Two-sided bounds on the π detachment energies of [OCHCHCHO]⁻

C₃H₃O₂⁻ is the planar all-trans zigzag O–CH–CH–CH–O, numbered 1 to 5 in that order. Its chain bonds lie in the yz plane at ±30° to +y, with the even atoms towards +z, and all its angles are 120°. Its bonds, and their symmetric copies, are O1–C2 = 1.25, C2–C3 = 1.42 and C–H = 1.09 Å. Ĥ is the Coulomb Hamiltonian of 6 π electrons (32 more are frozen) in 5 orbitals: π₁² π₂² π₃² of Hartree–Fock (RHF) in cc-pVDZ, and the 2 virtual π combinations closest to the STO-3G space. Its rounded integrals define a finite-basis problem, not the continuum one. Energies are in eV, with totals counted from E(RHF) = −265.079 Eh. The Fock levels are π₁ −9.11 (23% each on O1 and O5), π₂ −8.06 (34% each on O1 and O5), π₃ −2.65 (54% on C3), π₄ 11.30 (35% each on C2 and C4) and π₅ 15.78 (32% on C3). Percentages are uncertified weights of orbitals on atoms and, below, of vectors in excitations i → a of the RHF determinant (only the largest are listed).

ψ is the lowest of 28 ¹A₁ states (in C₂v). Bound the vertical detachment energies I₁ ≤ I₂ ≤ …, counted within each symmetry, to ²B₁ and ²A₂ states of C₃H₃O₂ in the same orbitals, with trial spaces of up to n + 1 holes and n particles (1h, 2h1p, …) and sharp floors under higher levels. Bounds are rounded outwards. Widths are taken from the printed bounds; other table entries, intermediate steps and diagnostics use unrounded values.

As exceptions, the intervals for I + ε and comparisons between bounds come from the printed numbers. In the tables, the Ritz value θ₁ is an upper bound, and so is rounded up.

A converged Temple bound fixes ψ's energy at −1.0481. Counted from there, Ritz values θ_j are upper bounds on I_j. Let W be the Gram matrix of their residuals, with W₁₁ = σ₁². Let β_m be level m + 1, rounded down after an untimed diagonalization and proved by a Cholesky factorization, so that I_(m+1) ≥ β_m. If θ_m < β_m, the eigenvalues of the m×m matrix θ_j δ_jk − W_jk/√((β_m − θ_j)(β_m − θ_k)) are lower bounds on I₁ to I_m (Lehmann; Temple for m = 1).

²B₁ has 39 states, beginning with 88% π₃ hole, 59% π₁ hole, 50% π₃² → π₅ and 18% π₁ π₂ → π₄, and β₁ = 6.48, β₂ = 13.09 and β₃ = 14.13. The bare π₃ hole has θ = 2.651 + 1.048, and 44% of its variance is from 2h1p terms; its largest part is 22% π₁ π₂ π₃ → π₄ π₅. At 2h1p, θ₁ = 2.729, θ₂ = 7.753, W₁₁ = 27.75, W₂₂ = 25.90 and |W₁₂| = 2.398. Temple gives I₁ ≥ 2.729 − 27.75/(6.48 − 2.729) ≈ −4.67. For m = 2 the diagonal is 2.729 − 27.75/10.361 = 0.05 and 7.753 − 25.90/5.337 = 2.90, and the coupling 2.398/√(10.361×5.337) = 0.322, so I₁ ≥ 0.01 and I₂ ≥ 2.93.
space | size | ms | θ₁ | σ₁ | I₁ ≥ (m = 1) | I₁ ≥ (m = 2) | I₁ ≥ (m = 3) | I₂ without β₁
1h | 2 | 0.4 | 3.70 | 6.02 | −9.35 | −1.99 | – | [0.35, 10.17]
2h1p | 11 | 0.4 | 2.73 | 5.27 | −4.67 | 0.01 | – | [2.93, 7.76]
3h2p | 28 | 0.4 | 1.72 | 1.76 | 1.06 | 1.44 | −4.94 | [5.69, 6.69]
4h3p | 37 | 0.5 | 1.657 | 0.988 | 1.454 | 1.571 | 1.575 | [6.35, 6.51]
At 2h1p, m = 2 is 2.7 times as tight as Temple. At 3h2p, m = 3 is 10 times looser than Temple.

²A₂ has 36 states, beginning with 59% π₂ hole, 55% π₃² → π₄, 22% π₂² → π₄ and 68% π₁ π₃ → π₄, and β₁ = 11.00, β₂ = 12.16 and β₃ = 15.82. The bare π₂ hole has θ = 8.062 + 1.048, and 51% of its variance is from 2h1p terms; its largest part is 32% π₁ π₃ → π₄. At 2h1p, Temple gives I₁ ≥ 6.595 − 4.906²/(11.00 − 6.595) ≈ 1.13.
space | size | ms | θ₁ | σ₁ | I₁ ≥ (m = 1) | I₁ ≥ (m = 2) | I₁ ≥ (m = 3)
1h | 1 | 0.3 | 9.12 | 5.99 | −9.90 | – | –
2h1p | 10 | 0.6 | 6.60 | 4.91 | 1.13 | −31.72 | −20.90
3h2p | 26 | 0.8 | 5.66 | 2.50 | 4.49 | 3.24 | 4.95
4h3p | 35 | 0.8 | 5.484 | 0.886 | 5.340 | 5.365 | 5.407
At 4h3p, m = 3 is 1.9 times as tight as Temple. At 2h1p, m = 2 is 7.0 times looser than Temple.

The best bounds, including those from β, compare with Koopmans' theorem (ε is the Fock level, as rounded) as follows, for the distinct tabulated levels enclosed to within 2 eV:
state | largest part | I | width/I | Koopmans' −ε | I + ε
1 ²B₁ | 88% π₃ hole | [1.575, 1.657] | 5.1% | 2.65 | [−1.075, −0.993]
1 ²A₂ | 59% π₂ hole | [5.407, 5.484] | 1.4% | 8.06 | [−2.653, −2.576]
2 ²B₁ | 59% π₁ hole | [6.48, 6.51] | 0.46% | 9.11 | [−2.63, −2.60]